Raising a lower bound a few operators at a time: 10 electrons in 7 orbitals of the nitronium ion

The nitronium ion (NO₂⁺, SMILES O=[N+]=O, with its heavy atoms numbered from the left). It lies along z. Bond lengths in Å: O1–N, N–O3 1.09. We keep 10 electrons in 7 localized RHF/def2-SVP orbitals, and freeze the other 12. Filled in the mean field: 1 = sp(O3), 2 = πx(O1–N), 3 = πy(O1–N), 4 = πx(N–O3), 5 = πy(N–O3). Empty: 6 = πx*(O1–N–O3), 7 = πy*(O1–N–O3).

Let a_p and b_p remove an up and a down electron from orbital p, and E_pq = a_p†a_q + b_p†b_q. Then H = Σ h_pq E_pq + ½ Σ (pq|rs) (E_pq E_rs − δ_qr E_ps) is defined by these rounded integrals, with h_pq = h_qp and (pq|rs) = (qp|rs) = (rs|pq). Any others are set to zero. That can drop small repulsion integrals, apart from their mean field, which we add to h. With that and the rounding, this H is only a model of the active space. Energies are in millihartree.
h11 = −5679, h22 = −4806, h33 = −4806, h44 = −5517, h55 = −5517, h66 = −4820, h77 = −4820, h24 = −117, h26 = 264, h35 = −117, h37 = 264, h46 = −228, h57 = −228
(11|11) = 900, (11|22) = 256, (11|33) = 256, (11|44) = 650, (11|55) = 650, (11|66) = 450, (11|77) = 450, (22|22) = 677, (22|33) = 621, (22|44) = 343, (22|55) = 333, (22|66) = 525, (22|77) = 493, (33|33) = 677, (33|44) = 333, (33|55) = 343, (33|66) = 493, (33|77) = 525, (44|44) = 677, (44|55) = 621, (44|66) = 525, (44|77) = 493, (55|55) = 677, (55|66) = 493, (55|77) = 525, (66|66) = 580, (66|77) = 539, (77|77) = 580
(12|12) = 4, (13|13) = 4, (14|14) = 80, (15|15) = 80, (16|16) = 43, (17|17) = 43, (23|23) = 28, (24|24) = 26, (26|26) = 142, (27|27) = 13, (35|35) = 26, (36|36) = 13, (37|37) = 142, (45|45) = 28, (46|46) = 142, (47|47) = 13, (56|56) = 13, (57|57) = 142, (67|67) = 20
(11|24) = −32, (11|26) = −90, (11|35) = −32, (11|37) = −90, (11|46) = 190, (11|57) = 190, (22|26) = 102, (22|35) = 5, (22|37) = 85, (22|46) = −108, (22|57) = −96, (33|24) = 5, (33|26) = 85, (33|37) = 102, (33|46) = −96, (33|57) = −108, (44|26) = −108, (44|35) = 5, (44|37) = −96, (44|46) = 102, (44|57) = 85, (55|24) = 5, (55|26) = −96, (55|37) = −108, (55|46) = 85, (55|57) = 102, (66|24) = 28, (66|26) = −45, (66|35) = 24, (66|37) = −38, (66|46) = −45, (66|57) = −38, (77|24) = 24, (77|26) = −38, (77|35) = 28, (77|37) = −45, (77|46) = −38, (77|57) = −45
(12|14) = −16, (12|16) = −12, (13|15) = −16, (13|17) = −12, (14|16) = 56, (15|17) = 56, (23|27) = 8, (23|36) = 8, (23|45) = 5, (23|47) = −6, (23|56) = −6, (23|67) = 16, (24|26) = −42, (24|35) = 20, (24|37) = −33, (24|46) = −42, (24|57) = −33, (25|27) = −5, (25|36) = −5, (25|47) = −5, (25|56) = −5, (26|35) = −33, (26|37) = 116, (26|46) = −6, (26|57) = −9, (27|34) = −5, (27|36) = 13, (27|45) = −6, (27|67) = −4, (34|36) = −5, (34|47) = −5, (34|56) = −5, (35|37) = −42, (35|46) = −33, (35|57) = −42, (36|45) = −6, (36|67) = −4, (37|46) = −9, (37|57) = −6, (45|47) = 8, (45|56) = 8, (45|67) = 16, (46|57) = 116, (47|56) = 13, (47|67) = −4, (56|67) = −4

E₀ is the lowest energy of this finite-basis H for 10 electrons with total spin 0. ⟨H⟩ is linear in the moments γ_pq = ⟨E_pq⟩ and Γ(pq|rs) = ⟨E_pq E_rs⟩ − δ_qr γ_ps, the spin-free one- and two-electron reduced density matrices (RDMs). As H is real, we can take the state to be real, with γ_pq = γ_qp and Γ(pq|rs) = Γ(rs|pq) = Γ(qp|sr). Minimizing ⟨H⟩ over all values of the moments that meet a chosen set of necessary conditions is a semidefinite program, and gives a lower bound (the variational 2-RDM method, or bootstrap).

Our operators are the excitations E_pq, the triplet excitations M_pq = √6 b_p†a_q, the singlet pairs S_pq = b_q a_p + b_p a_q, the triplet pairs T_pq = √6 a_q a_p, the hole pairs S† and T†, and c_p = √2 a_p and c†. The square roots only clear fractions. Averaging a state over all directions of its spin leaves γ and Γ unchanged, so we always do so, for trial states too. Then γ and Γ determine the averages of our operators' products. Normal ordering gives
⟨E_pq†E_rs⟩ = δ_pr γ_qs + Γ(qp|rs)
⟨M_pq†M_rs⟩ = 3δ_pr γ_qs − Γ(qp|rs) − 2Γ(qs|rp)

The N-representability conditions that we impose are:
- Sum rules, two for the number of electrons and one for the total spin: Σ γ_pp = 10, Σ_r Γ(pq|rr) = 9γ_pq and Σ_r Γ(pr|rq) = −3γ_pq.
- Box bounds: 0 ≤ γ_pp ≤ 2, 0 ≤ Γ(pp|qq) ≤ 4, and any other γ is within ±1 and Γ within ±2.
- ⟨A†A⟩ ≥ 0 for each single operator A above.
- The square O†O has ⟨O†O⟩ ≥ 0 for every real combination O of the operators in a chosen basis, so that their moment matrix ⟨A†B⟩ is positive semidefinite. It has a block for each type of operator, and the constant 1 counts as type E. Complete blocks give the P (S, T), Q (S†, T†) and G (E, M) conditions.

This H is small enough to diagonalize, so we do that first. To make a trial state, we take the main kets of the exact lowest state, and optimize and round their amplitudes. This trial state, which we don't normalize, gives an upper bound. In its kets, pq creates the singlet pair a_p†b_q† + a_q†b_p†, and pp creates a_p†b_p†.
ψ = 200|11 22 33 44 55⟩ − 21|11 22 44 55 77⟩ − 21|11 33 44 55 66⟩ − 20|11 22 33 44 77⟩ − 20|11 22 33 55 66⟩ − 13|11 22 33 46 57⟩ − 13|11 26 37 44 55⟩ − 5|11 22 33 44 57⟩ − 5|11 22 33 46 55⟩ − 5|11 22 33 46 77⟩ − 5|11 22 33 57 66⟩ − 5|11 26 44 55 77⟩ − 5|11 37 44 55 66⟩ − 4|11 22 35 44 77⟩ − 4|11 22 37 44 55⟩ + 4|11 22 37 46 55⟩ − 4|11 24 33 55 66⟩ − 4|11 26 33 44 55⟩ + 4|11 26 33 44 57⟩ + 3|11 22 33 45 67⟩ + 3|11 22 37 55 66⟩ + 3|11 22 46 55 77⟩ + 3|11 22 55 66 77⟩ + 3|11 23 44 55 67⟩ + 3|11 26 33 44 77⟩ + 3|11 33 44 57 66⟩ + 3|11 33 44 66 77⟩ − 3|22 33 44 55 66⟩ − 3|22 33 44 55 77⟩ − 2|11 22 35 46 77⟩ − 2|11 24 33 57 66⟩ − 2|11 24 37 55 66⟩ − 2|11 26 35 44 77⟩
Its energy is U ≈ −32094.756, and its correlation energy, counted from its first ket, is 125. The orbitals hold 2.00, 1.95, 1.95, 1.95, 1.95, 0.10 and 0.10 electrons. By the gap we mean U minus the lower bound, and by a gain or loss a rise or fall of the lower bound. We also solve with complete blocks beforehand, and use that bound and E₀ to judge our progress and decide when to stop.

We start from 98 operators, and add 10 by a quick search that, after each solve, takes the candidate with the highest estimated gain per operator. That gives this basis:
Complete blocks: S, S†, T, T†
Block E: E22, E26, E37, E46, E55, E57, E62, E64, E73, E75
The bound is then −32130.0.

At each step we look for single operators or small groups that would rule out the current minimizer, and shortlist them, mainly by cheap estimates that use ψ. We try each candidate by solving again, and keep the one that raises the bound most per operator. Those that we show or work through are picked afterwards: the winner, and a sample that favours large gains and violations. Choices are made before rounding, and ties or very near ties are broken arbitrarily. Gains, losses and computed bounds follow from the rounded gaps, so a very small gain or loss shows as zero. Moments, matrix entries, weights and other diagnostics are each rounded from unrounded values, so they can disagree in the last digits, or show as zero when small. Numbers are computed in floating point unless they are called proved. Proved bounds are rounded outwards, and the windows between them come from the printed numbers, as do percentages. By the minimizer we mean the optimal moments, taken near their analytic centre if they aren't unique.

In tables, O combines the new operators, and perhaps some already in the basis, so that its square has a negative average at the minimizer.

Steps 1 to 3, showing only what we keep:
step | gap | add | O | ⟨O†O⟩ | in ψ | gain
1 | 35.2 | 1 | E57 + 0.9 E46 + 0.74 E55 + 0.3 E64 + 0.3 E75 − 1.3 | −0.012 | 0.069 | 6.1
2 | 29.11 | E33, E44 | E26 + 0.7 E37 + 0.5 E33 − 0.45 E44 + 0.24 E62 + 0.2 E73 | −0.032 | 0.037 | 12.32
3 | 16.79 | E24 | E57 + 0.6 E37 − 0.5 E24 + 0.12 E75 + 0.1 E64 + 0.08 E73 | −0.0025 | 0.025 | 2.01

The dual solution is a certificate: it writes ⟨H⟩ as the bound plus nonnegative terms, such as weighted squares. A term's slack is its value in ψ, so the slacks add up to the gap and show where the bound, or ψ, falls short. In a tight certificate, an operator's square can therefore have a large weight only if the operator nearly annihilates ψ. A certificate's split into squares isn't unique, so squares that we quote in different places can come from different splits. If a square averages to −v at the minimizer, forcing it up to zero should raise the bound by about kv²/2, where k is its stiffness. A new operator often gains more than that, since it allows other squares too. One extra solve gives the stiffness of every square: 1/k = gᵀ(∇²Φ)⁻¹g, where g is the gradient of that average with respect to the independent moments, and Φ = −μ Σ log det is the interior-point solver's barrier, summed over the blocks and scalar inequalities, at the central path's point with μ = gap/200.

Step 4. The gap is 14.78. We try 13 candidates, and show 7.
Slack in each block or other part of the certificate, leaving out any that rounds to zero: single operators 0.7, E 5.2, S 0.7, S† 6.1, T† 2.1.
Terms with most slack, taking at most one from each block: the square of E46 + 0.97 E57 + 0.45 E55 − 0.79 + … with weight 168 has 2.7; the square of S11† + 0.9 S55† + 0.75 S44† + 0.74 S33† + … with weight 36 has 2.0; the square of T23† + 0.75 T25† + 0.56 T45† − 0.43 T34† + … with weight 54 has 0.8.
The off-diagonal moments that lower the minimizer's energy most, relative to ψ, are Γ(57|57) = −0.24 (−0.18 in ψ; coefficient 142 in ⟨H⟩, counting every term with this moment), Γ(46|46) = −0.24 (−0.18 in ψ; coefficient 142 in ⟨H⟩) and Γ(26|26) = −0.25 (−0.19 in ψ; coefficient 142 in ⟨H⟩).
add | lowest eigenvector of the enlarged matrix | eigenvalue −v | eigenvector's square in ψ | k | kv²/2 | gain
E27, E36 | 0.7 E36 + 0.7 E27 | −0.021 | 0.0095 | 2200 | 0.49 | 0.50
E27, E36, E76 | 0.7 E27 + 0.7 E36 − 0.2 E76 | −0.024 | 0.013 | 1400 | 0.40 | 0.53
E35 | 0.8 E26 − 0.4 E35 + 0.3 E46 + 0.2 E57 + … | −0.0076 | 0.0057 | 14000 | 0.40 | 1.90
E42 | 0.8 E57 + 0.5 E37 − 0.3 E42 − 0.2 + … | −0.0043 | 0.0064 | 13000 | 0.12 | 0.71
E66 | 0.7 E37 + 0.4 E57 − 0.2 E66 + 0.4 + … | −0.0019 | 0.0045 | 5800 | 0.01 | 0.03
E77 | 0.6 E46 − 0.5 E37 − 0.2 E77 + 0.4 + … | −0.0026 | 0.0060 | 3700 | 0.01 | 0.03
M33, M55, M77 | 0.6 M77 + 0.6 M55 + 0.6 M33 | −0.016 | 0.0034 | 450 | 0.06 | 0.14
We keep E35, which moves an electron from πy(N–O3) to πy(O1–N). Since E35 puts an electron into the nearly full πy(O1–N), it nearly annihilates ψ, and its square averages to only 0.050 there. The new certificate has E35 in the square of E26 + 0.92 E37 − 0.34 E35 − 0.91 + …, with weight 175, and its cross terms with E35 supply −109 of the coefficient −456 of γ57 in ⟨H⟩.

Step 5. The gap is 12.88. We try 12 candidates, and show 7.
The minimizer has Γ(66|66) = 0.075 (0.048 in ψ) and Γ(24|42) = −1.887 (−1.903 in ψ; coefficient 26 in ⟨H⟩). For A = M66, B = M22 and C = M44,
⟨A†A⟩ = 3γ66 − 3Γ(66|66) = 0.110
⟨A†B⟩ = −Γ(22|66) − 2Γ(26|62) = −0.073, ⟨B†B⟩ = 3γ22 − 3Γ(22|22) = 0.062
⟨A†C⟩ = −Γ(44|66) − 2Γ(46|64) = −0.069, ⟨B†C⟩ = −Γ(22|44) − 2Γ(24|42) = −0.004, ⟨C†C⟩ = 3γ44 − 3Γ(44|44) = 0.062
So O = A + 0.9B + 0.9C has ⟨O†O⟩ = −0.052, against 0.010 in ψ.
Adding M22, M44 and M66 would give the enlarged matrix the lowest eigenvalue −0.020, whose eigenvector's square has stiffness 560, which suggests a gain of 0.11. They gain 0.23.
Other candidates:
add | eigenvector | −v | in ψ | k | kv²/2 | gain
E23, E27, E36 | 0.7 E27 + 0.7 E36 − 0.2 E23 | −0.025 | 0.0077 | 2700 | 0.84 | 0.66
E27, E32, E36 | 0.7 E36 + 0.7 E27 − 0.2 E32 | −0.025 | 0.0077 | 2700 | 0.84 | 0.66
E27, E36 | 0.7 E27 + 0.7 E36 | −0.023 | 0.0095 | 3200 | 0.85 | 0.60
E42 | 0.9 E57 − 0.3 E42 + 0.2 E37 − 0.2 + … | −0.0036 | 0.0051 | 12000 | 0.08 | 0.45
E53 | 0.9 E46 − 0.3 E53 + 0.2 E26 − 0.2 + … | −0.0036 | 0.0051 | 12000 | 0.08 | 0.45
M33, M55, M77 | 0.6 M77 + 0.6 M33 + 0.5 M55 | −0.020 | 0.0038 | 560 | 0.11 | 0.23
We keep E42, which moves an electron from πx(O1–N) to πx(N–O3). Since E42 puts an electron into the nearly full πx(N–O3), it nearly annihilates ψ, and its square averages to only 0.049 there. The new certificate has E42 in the square of E57 + 0.78 E46 − 0.18 E42 − 0.94 + …, with weight 190, and its cross terms with E42 supply −53 of the coefficient −84 of Γ(24|46) in ⟨H⟩.

Step 6. The gap is 12.43. We try 12 candidates, and show 7.
The minimizer has Γ(27|63) = −0.023 (0.000 in ψ; coefficient 26 in ⟨H⟩) and Γ(27|72) = −0.111 (−0.087 in ψ; coefficient 13 in ⟨H⟩). For A = E27, B = E36 and C = E23,
⟨A†A⟩ = γ77 + Γ(27|72) = 0
⟨A†B⟩ = Γ(27|63) = −0.023, ⟨B†B⟩ = γ66 + Γ(36|63) = 0
⟨A†C⟩ = γ37 + Γ(23|72) = 0.01, ⟨B†C⟩ = Γ(23|63) = 0.01, ⟨C†C⟩ = γ33 + Γ(23|32) = 0.05
So O = A + B − 0.2C has ⟨O†O⟩ = −0.052, against 0.016 in ψ.
Adding E23, E27 and E36 would give eigenvalue −0.025 and stiffness 3100, so we expect 1.0. They gain 0.72, though none of them helps alone.
Other candidates:
add | eigenvector | −v | in ψ | k | kv²/2 | gain
E27, E32, E36 | 0.7 E36 + 0.7 E27 − 0.2 E32 | −0.025 | 0.0077 | 3100 | 1.0 | 0.71
E27, E36 | 0.7 E27 + 0.7 E36 | −0.023 | 0.0095 | 3600 | 1.0 | 0.63
E53 | 0.8 E46 − 0.3 E53 + 0.2 E55 − 0.3 + … | −0.0037 | 0.0042 | 21000 | 0.14 | 0.78
E66 | 0.6 E57 − 0.5 E26 − 0.3 E22 − 0.1 E66 + … | −0.00038 | 0.0043 | 15000 | <0.01 | 0.00
M22, M44, M66 | 0.6 M66 + 0.6 M44 + 0.5 M22 | −0.021 | 0.0038 | 620 | 0.14 | 0.29
M33, M55, M77 | 0.6 M77 + 0.6 M33 + 0.5 M55 | −0.021 | 0.0038 | 610 | 0.13 | 0.29
We keep E53, which moves an electron from πy(O1–N) to πy(N–O3).

Step 7. The gap is 11.65. We try 19 candidates, and show 9.
(a) The minimizer has Γ(77|77) = 0.072 (0.048 in ψ) and Γ(35|53) = −1.891 (−1.903 in ψ; coefficient 26 in ⟨H⟩). For A = M77, B = M33 and C = M55,
⟨A†A⟩ = 3γ77 − 3Γ(77|77) = 0.111
⟨A†B⟩ = −Γ(33|77) − 2Γ(37|73) = −0.073, ⟨B†B⟩ = 3γ33 − 3Γ(33|33) = 0.061
⟨A†C⟩ = −Γ(55|77) − 2Γ(57|75) = −0.074, ⟨B†C⟩ = −Γ(33|55) − 2Γ(35|53) = −0.003, ⟨C†C⟩ = 3γ55 − 3Γ(55|55) = 0.064
So O = A + 0.9B + 0.9C has ⟨O†O⟩ = −0.057, against 0.010 in ψ.
Adding M33, M55 and M77 would give eigenvalue −0.022 and stiffness 660, so we expect 0.16. They gain 0.32.
(b) The minimizer has Γ(27|65) = 0.012 (0.000 in ψ; coefficient 0 in ⟨H⟩), Γ(27|72) = −0.109 (−0.087 in ψ; coefficient 13 in ⟨H⟩), Γ(56|65) = −0.109 (−0.087 in ψ; coefficient 13 in ⟨H⟩), γ66 = 0.109 and γ77 = 0.109. For O = E27 − E56,
⟨O†O⟩ = [γ77 + Γ(27|72)] + [γ66 + Γ(56|65)] − 2Γ(27|65) = 0.000 + 0.000 − 0.024 = −0.024, against 0.019 in ψ.
Adding E27 and E56 would give eigenvalue −0.012 and stiffness 2200, so we expect 0.16. They gain 0.22, though neither helps alone.
(c) The minimizer has Γ(27|63) = −0.023 (0.000 in ψ; coefficient 26 in ⟨H⟩) and Γ(36|63) = −0.109 (−0.087 in ψ; coefficient 13 in ⟨H⟩). For O = E27 + E36,
⟨O†O⟩ = [γ77 + Γ(27|72)] + [γ66 + Γ(36|63)] + 2Γ(27|63) = 0.000 + 0.000 − 0.046 = −0.046, against 0.019 in ψ.
Adding E27 and E36 would give eigenvalue −0.023 and stiffness 4100, so we expect 1.1. They gain 0.68, though neither helps alone.
Gains from other candidates: E23, E27 and E36 → 0.78; E27, E32 and E36 → 0.78; E47, E54 and E56 → 0.67; E47 and E56 → 0.57; E47 and E76 → 0.03; E56 and E67 → 0.03.
We keep E27 and E36. The new certificate has E27 in the square of E27 + 0.66 E36, with weight 25.

Step 8. The gap is 10.97. We try 25 candidates, and show 10.
Slack by part: single operators 0.9, E 4.4, S 0.6, S† 3.8, T† 1.3.
(a) The minimizer has Γ(36|74) = 0.016 (0.000 in ψ; coefficient 0 in ⟨H⟩) and Γ(36|63) = −0.108 (−0.087 in ψ; coefficient 13 in ⟨H⟩). For A = E36, B = E47, C = E67 and D = E76,
⟨A†A⟩ = γ66 + Γ(36|63) = 0
⟨A†B⟩ = Γ(36|74) = 0.016, ⟨B†B⟩ = γ77 + Γ(47|74) = 0
⟨A†C⟩ = Γ(36|76) = 0.023, ⟨B†C⟩ = Γ(47|76) = −0.008, ⟨C†C⟩ = γ77 + Γ(67|76) = 0.09
⟨A†D⟩ = Γ(36|67) = −0.010, ⟨B†D⟩ = Γ(47|67) = 0.018, ⟨C†D⟩ = Γ(67|67) = 0.03, ⟨D†D⟩ = γ66 + Γ(67|76) = 0.09
So O = A − 0.9B − 0.3C + 0.3D has ⟨O†O⟩ = −0.052, against 0.023 in ψ.
Adding E47, E67 and E76 would give eigenvalue −0.033 and stiffness 660, so we expect 0.36. They gain 0.74, and separately they gain 0.43, 0.08 and 0.08.
(b) The minimizer has Γ(36|74) = 0.016 (0.000 in ψ; coefficient 0 in ⟨H⟩), Γ(36|63) = −0.108 (−0.087 in ψ; coefficient 13 in ⟨H⟩), Γ(47|74) = −0.108 (−0.087 in ψ; coefficient 13 in ⟨H⟩), γ66 = 0.108 and γ77 = 0.108. For O = E36 − E47,
⟨O†O⟩ = [γ66 + Γ(36|63)] + [γ77 + Γ(47|74)] − 2Γ(36|74) = 0.000 + 0.000 − 0.032 = −0.032, against 0.019 in ψ.
Adding E47 would give eigenvalue −0.019 and stiffness 2000, so we expect 0.36. It gains 0.43.
(c) The minimizer has Γ(27|65) = 0.016 (0.000 in ψ; coefficient 0 in ⟨H⟩), Γ(27|72) = −0.108 (−0.087 in ψ; coefficient 13 in ⟨H⟩) and Γ(56|65) = −0.108 (−0.087 in ψ; coefficient 13 in ⟨H⟩). For O = E27 − E56,
⟨O†O⟩ = [γ77 + Γ(27|72)] + [γ66 + Γ(56|65)] − 2Γ(27|65) = 0.000 + 0.000 − 0.032 = −0.032, against 0.019 in ψ.
Adding E56 would give eigenvalue −0.019 and stiffness 2000, so we expect 0.36. It gains 0.43.
Gains from other candidates: E23 → 0.10; E32 → 0.10; E34 → 0.03; E43 → 0.13; E72 → 0.07; E77 → 0.02; M33, M55 and M77 → 0.36.
We keep E47, which moves an electron from πy*(O1–N–O3) to πx(N–O3). The new certificate has E47 in the square of E47 + 0.6 E27 − 0.28 E36, with weight 35.

Step 9. The gap is 10.54. We try 23 candidates, and show 8.
Terms with most slack: the square of E37 + E26 − 0.87 E57 − 0.86 E46 + … with weight 96 has 2.0; the square of S11† + 0.73 S55† + 0.73 S44† + 0.67 S33† + … with weight 49 has 1.5; the square of S66 + 0.97 S77 − 0.57 S46 − 0.53 S57 + … with weight 4.8 has 0.5.
(a) The minimizer has Γ(27|72) = −0.108 (−0.087 in ψ; coefficient 13 in ⟨H⟩) and Γ(47|74) = −0.108 (−0.087 in ψ; coefficient 13 in ⟨H⟩). For A = E27, B = E47 and C = E43,
⟨A†A⟩ = γ77 + Γ(27|72) = 0
⟨A†B⟩ = Γ(27|74) = 0, ⟨B†B⟩ = γ77 + Γ(47|74) = 0
⟨A†C⟩ = Γ(27|34) = −0.0083, ⟨B†C⟩ = γ37 + Γ(34|47) = −0.006, ⟨C†C⟩ = γ33 + Γ(34|43) = 0.053
So O = A + 0.7B + 0.2C has ⟨O†O⟩ = −0.0029, against 0.0066 in ψ.
Adding E43 would give eigenvalue −0.0024 and stiffness 17000, so we expect 0.05. It gains 0.14.
(b) The minimizer has Γ(66|66) = 0.073 (0.048 in ψ) and Γ(24|42) = −1.893 (−1.903 in ψ; coefficient 26 in ⟨H⟩). For A = M66, B = M22 and C = M44,
⟨A†A⟩ = 3γ66 − 3Γ(66|66) = 0.103
⟨A†B⟩ = −Γ(22|66) − 2Γ(26|62) = −0.066, ⟨B†B⟩ = 3γ22 − 3Γ(22|22) = 0.056
⟨A†C⟩ = −Γ(44|66) − 2Γ(46|64) = −0.070, ⟨B†C⟩ = −Γ(22|44) − 2Γ(24|42) = −0.003, ⟨C†C⟩ = 3γ44 − 3Γ(44|44) = 0.062
So O = A + 0.9B + 0.9C has ⟨O†O⟩ = −0.051, against 0.010 in ψ.
Adding M22, M44 and M66 would give eigenvalue −0.020 and stiffness 780, so we expect 0.16. They gain 0.21.
(c) The minimizer has Γ(47|65) = −0.019 (0.000 in ψ; coefficient 26 in ⟨H⟩), Γ(47|74) = −0.108 (−0.087 in ψ; coefficient 13 in ⟨H⟩), Γ(56|65) = −0.108 (−0.087 in ψ; coefficient 13 in ⟨H⟩), γ66 = 0.108 and γ77 = 0.108. For O = E47 + E56,
⟨O†O⟩ = [γ77 + Γ(47|74)] + [γ66 + Γ(56|65)] + 2Γ(47|65) = 0.000 + 0.000 − 0.038 = −0.038, against 0.019 in ψ.
Adding E56 would give eigenvalue −0.023 and stiffness 3100, so we expect 0.82. It gains 0.60.
Gains from other candidates: E11 → 0.13; E65 → 0.04; E72 → 0.05; E76 → 0.19; M17 and M71 → 0.00.
We keep E56, which moves an electron from πx*(O1–N–O3) to πy(N–O3). The new certificate has E56 in the square of E56 + 0.42 E47 + 0.39 E36 − 0.1 E27, with weight 32.

Step 10. The gap is 9.94. We try 26 candidates, and show 10.
(a) The minimizer has Γ(47|67) = 0.022 (0.000 in ψ; coefficient −8 in ⟨H⟩) and Γ(47|74) = −0.108 (−0.087 in ψ; coefficient 13 in ⟨H⟩). For A = E47, B = E76, C = E32 and D = E67,
⟨A†A⟩ = γ77 + Γ(47|74) = 0
⟨A†B⟩ = Γ(47|67) = 0.022, ⟨B†B⟩ = γ66 + Γ(67|76) = 0.095
⟨A†C⟩ = Γ(23|47) = 0.000, ⟨B†C⟩ = Γ(23|76) = −0.053, ⟨C†C⟩ = γ22 + Γ(23|32) = 0.053
⟨A†D⟩ = Γ(47|76) = −0.010, ⟨B†D⟩ = Γ(67|67) = 0.032, ⟨C†D⟩ = Γ(23|67) = −0.001, ⟨D†D⟩ = γ77 + Γ(67|76) = 0.10
So O = A − 0.5B − 0.4C + 0.2D has ⟨O†O⟩ = −0.017, against 0.020 in ψ.
Adding E32, E67 and E76 would give eigenvalue −0.024 and stiffness 670, so we expect 0.19. They gain 0.54, and separately they gain 0.09, 0.23 and 0.23.
(b) The minimizer has Γ(56|65) = −0.108 (−0.087 in ψ; coefficient 13 in ⟨H⟩) and Γ(56|76) = 0.022 (0.000 in ψ; coefficient −8 in ⟨H⟩). For A = E56, B = E36 and C = E67,
⟨A†A⟩ = γ66 + Γ(56|65) = 0
⟨A†B⟩ = Γ(36|65) = 0, ⟨B†B⟩ = γ66 + Γ(36|63) = 0
⟨A†C⟩ = Γ(56|76) = 0.022, ⟨B†C⟩ = Γ(36|76) = 0.019, ⟨C†C⟩ = γ77 + Γ(67|76) = 0.10
So O = A + 0.8B − 0.4C has ⟨O†O⟩ = −0.014, against 0.020 in ψ.
Adding E67 would give eigenvalue −0.010 and stiffness 2100, so we expect 0.11. It gains 0.23.
Gains from other candidates: E23 → 0.09; E23, E67 and E76 → 0.54; E34 → 0.08; E45 → 0.10; E67 and E76 → 0.44; E74 → 0.04; E76 → 0.23; M33, M55 and M77 → 0.19.
We keep E67, which moves an electron from πy*(O1–N–O3) to πx*(O1–N–O3).

Step 11. The gap is 9.71. We try 28 candidates, and show 10.
(a) The minimizer has Γ(47|74) = −0.108 (−0.087 in ψ; coefficient 13 in ⟨H⟩) and Γ(27|72) = −0.108 (−0.087 in ψ; coefficient 13 in ⟨H⟩). For A = E47, B = E27 and C = E76,
⟨A†A⟩ = γ77 + Γ(47|74) = 0.001
⟨A†B⟩ = Γ(27|74) = 0.0004, ⟨B†B⟩ = γ77 + Γ(27|72) = 0.000
⟨A†C⟩ = Γ(47|67) = 0.020, ⟨B†C⟩ = Γ(27|67) = 0.018, ⟨C†C⟩ = γ66 + Γ(67|76) = 0.10
So O = A + 0.9B − 0.3C has ⟨O†O⟩ = −0.011, against 0.015 in ψ.
Adding E76 would give eigenvalue −0.011 and stiffness 1600, so we expect 0.10. It gains 0.21.
(b) The minimizer has Γ(66|66) = 0.067 (0.048 in ψ) and Γ(24|42) = −1.894 (−1.903 in ψ; coefficient 26 in ⟨H⟩). For A = M22, B = M44 and C = M66,
⟨A†A⟩ = 3γ22 − 3Γ(22|22) = 0.056
⟨A†B⟩ = −Γ(22|44) − 2Γ(24|42) = −0.003, ⟨B†B⟩ = 3γ44 − 3Γ(44|44) = 0.059
⟨A†C⟩ = −Γ(22|66) − 2Γ(26|62) = −0.065, ⟨B†C⟩ = −Γ(44|66) − 2Γ(46|64) = −0.066, ⟨C†C⟩ = 3γ66 − 3Γ(66|66) = 0.116
So O = A + B + C has ⟨O†O⟩ = −0.037, against 0.010 in ψ.
Adding M22, M44 and M66 would give eigenvalue −0.012 and stiffness 830, so we expect 0.06. They gain 0.06.
(c) The minimizer has Γ(36|63) = −0.105 (−0.087 in ψ; coefficient 13 in ⟨H⟩). For A = E36 and B = E32,
⟨A†A⟩ = γ66 + Γ(36|63) = 0.0004
⟨A†B⟩ = γ26 + Γ(23|36) = 0.014, ⟨B†B⟩ = γ22 + Γ(23|32) = 0.05
So O = A − 0.2B has ⟨O†O⟩ = −0.0032, against 0.0065 in ψ.
Adding E32 would give eigenvalue −0.0036 and stiffness 1900, so we expect 0.01. It gains 0.10.
Gains from other candidates: E25 → 0.08; E32, E54 and E76 → 0.37; E34 → 0.09; E52 → 0.09; E63 → 0.03; E72 → 0.04; E74 → 0.04.
We keep E76, which moves an electron from πx*(O1–N–O3) to πy*(O1–N–O3).

Step 12. The gap is 9.50. We try 22 candidates, and show 7.
Off the diagonal, the energy is lowered most by Γ(46|46) = −0.23 (−0.18 in ψ; coefficient 142 in ⟨H⟩), Γ(57|57) = −0.23 (−0.18 in ψ; coefficient 142 in ⟨H⟩) and Γ(26|26) = −0.23 (−0.19 in ψ; coefficient 142 in ⟨H⟩).
add | eigenvector | −v | in ψ | k | kv²/2 | gain
E11 | 0.5 E26 + 0.5 E37 − 0.3 E11 + 0.2 + … | −0.00047 | 0.0035 | 110000 | 0.01 | 0.14
E23 | 0.7 E27 − 0.5 E47 − 0.4 E23 + 0.3 E56 + … | −0.0051 | 0.0072 | 1600 | 0.02 | 0.10
E32 | 0.7 E36 − 0.5 E56 − 0.4 E32 + 0.3 E47 + … | −0.0051 | 0.0072 | 1600 | 0.02 | 0.10
E34 | 0.8 E56 + 0.5 E36 + 0.3 E47 + 0.2 E34 + … | −0.0014 | 0.0055 | 22000 | 0.02 | 0.07
E45 | 0.7 E47 − 0.5 E27 − 0.3 E45 + 0.2 E36 + … | −0.0040 | 0.0073 | 2200 | 0.02 | 0.09
E63 | 0.7 E27 − 0.7 E36 − 0.1 E47 − 0.03 E63 + … | −0.0016 | 0.0086 | 1100 | <0.01 | 0.03
M33, M37, M73 | 0.9 M37 − 0.4 M33 − 0.1 M73 | −0.00063 | 0.0091 | 780 | <0.01 | 0.00
We keep E11, which counts the electrons in sp(O3). The new certificate has E11 in the square of E46 + E57 + 0.42 E11 − 1.29 + …, with weight 153.

At step 12 we also tried adding many operators at once and pruning them, but got no better small group. With 14 operators added, the bound is −32104.12 and the gap is 9.36. We stop here, because little is left to gain in this way.

To judge what completing one block would gain, we can add up kv²/2 over the negative eigenvectors that it would have at the last minimizer:
block | lowest eigenvalue | Σ kv²/2 | gain
E | −0.011 | 0.22 | 0.58
M | −0.044 | 0.56 | 0.77
Completing every block, which gives all of P, Q and G, would leave a gap of 8.02. Adding the T1 and T2 conditions as well, ⟨O†O + OO†⟩ ≥ 0 for every cubic O, would leave 2.122.

Call an orbital full if it holds over 1.5 electrons in ψ, empty if under 0.5, and otherwise half-full. This is what the bound loses when a whole class of operators is taken out of the basis, leaving aside the constant and any linear operators:
block | takes electrons from | puts them into | operators | loss
E | full | full | 9 | 42.1
E | empty | full | 8 | 186.7
E | full | empty | 4 | 160.9
E | empty | empty | 2 | 0.44
S | full, full | – | 15 | 1.18
S | empty, full | – | 10 | 0.21
S | empty, empty | – | 3 | 4.42
S† | – | full, full | 15 | 367
S† | – | empty, full | 10 | 136.5
S† | – | empty, empty | 3 | 37.1
T | full, full | – | 10 | 0.00
T | empty, full | – | 10 | 0.00
T | empty, empty | – | 1 | 0.00
T† | – | full, full | 10 | 28.5
T† | – | empty, full | 10 | 24.4
T† | – | empty, empty | 1 | 3.85

A cheaper search takes the candidate with the highest score per operator at each step, without trying the others. Let −v be the lowest eigenvalue that the candidate's block would have at the minimizer, and s the average in ψ of that eigenvector's square. To offset the factors √6, we divide the violations in blocks M, T and T† by 3 before comparing them. From the same start, each score picks up to 13 operators, and stops sooner if it finds no candidate that fits. These are its picks, and the gap after each:
By the violation v: E77 → 32.0; E66 → 28.05; E33 and E44 → 16.75; E27 and E36 → 16.39; E47 → 16.09; E56 → 15.65; E67 → 15.54; E35 → 13.27; E24 → 11.04; E76 → 10.86; E23 → 10.70.
By the relative violation v/(v + s): E66 → 31.9; E77 → 28.05; E33 → 24.02; E44 → 16.75; E24 → 14.78; E35 → 12.90; E42 → 12.47; E53 → 11.72; E47 and E56 → 11.13; E27 → 10.69; E36 → 10.01; E67 → 9.77.
By their product v²/(v + s): E77 → 32.0; E66 → 28.05; E33 and E44 → 16.75; E27 and E36 → 16.39; E47 → 16.09; E56 → 15.65; E23, E45 and E67 → 15.27; E35 → 12.91; E24 → 10.75.
By the estimate kv²/2, capped at gap × v/(v + s): the constant → 29.11; E33 and E44 → 16.79; E42 → 14.80; E53 → 12.90; E47 and E56 → 12.40; E27 → 11.92; E36 → 11.28; E24 → 10.75; E35 → 9.94; E67 → 9.71; E76 → 9.50.
The search above left 9.50 after 13 operators.

The sum-of-squares certificate for the conditions that we chose, rounded to rational numbers and verified in exact arithmetic, proves E₀ ≥ −32104.12. These are some of its main squares:
weight | operator | slack
220 | E37 + 0.76 E26 + 0.33 E22 − 0.5 + … | 1.6
219 | E46 + 0.76 E57 + 0.34 E55 − 1.28 + … | 1.5
91 | S22† + 0.35 S26† − 0.14 S46† + 0.13 S66† + … | 0.4
90 | S33† + 0.35 S37† − 0.14 S57† + 0.13 S77† + … | 0.3
88 | E26 − 0.43 E57 + 0.28 E33 − 0.19 E55 + … | 0.5
71 | E57 + 0.25 E44 + 0.18 E11 − 0.72 + … | 0.3
To see why S22† and S66† go together, note that S22†|11 33 44 55 66⟩ = S66†|11 22 33 44 55⟩. These kets have amplitudes −21 and 200 in ψ, so they cancel in S22† + 0.1 S66†. Its square averages to 0.0070 in ψ, against 0.047 for S22† alone.
Note that S33†|11 22 44 55 77⟩ = S77†|11 22 33 44 55⟩. These kets have amplitudes −21 and 200 in ψ, so they cancel in S33† + 0.1 S77†. Its square averages to 0.0070 in ψ, against 0.047 for S33† alone.

With the trial state, we have proved −32104.12 ≤ E₀ ≤ −32094.75, a window of 9.37, or 7.5% of ψ's correlation energy. Our earlier diagonalization gave E₀ ≈ −32096.37, so the lower bound is off by 7.75 and the upper by 1.62.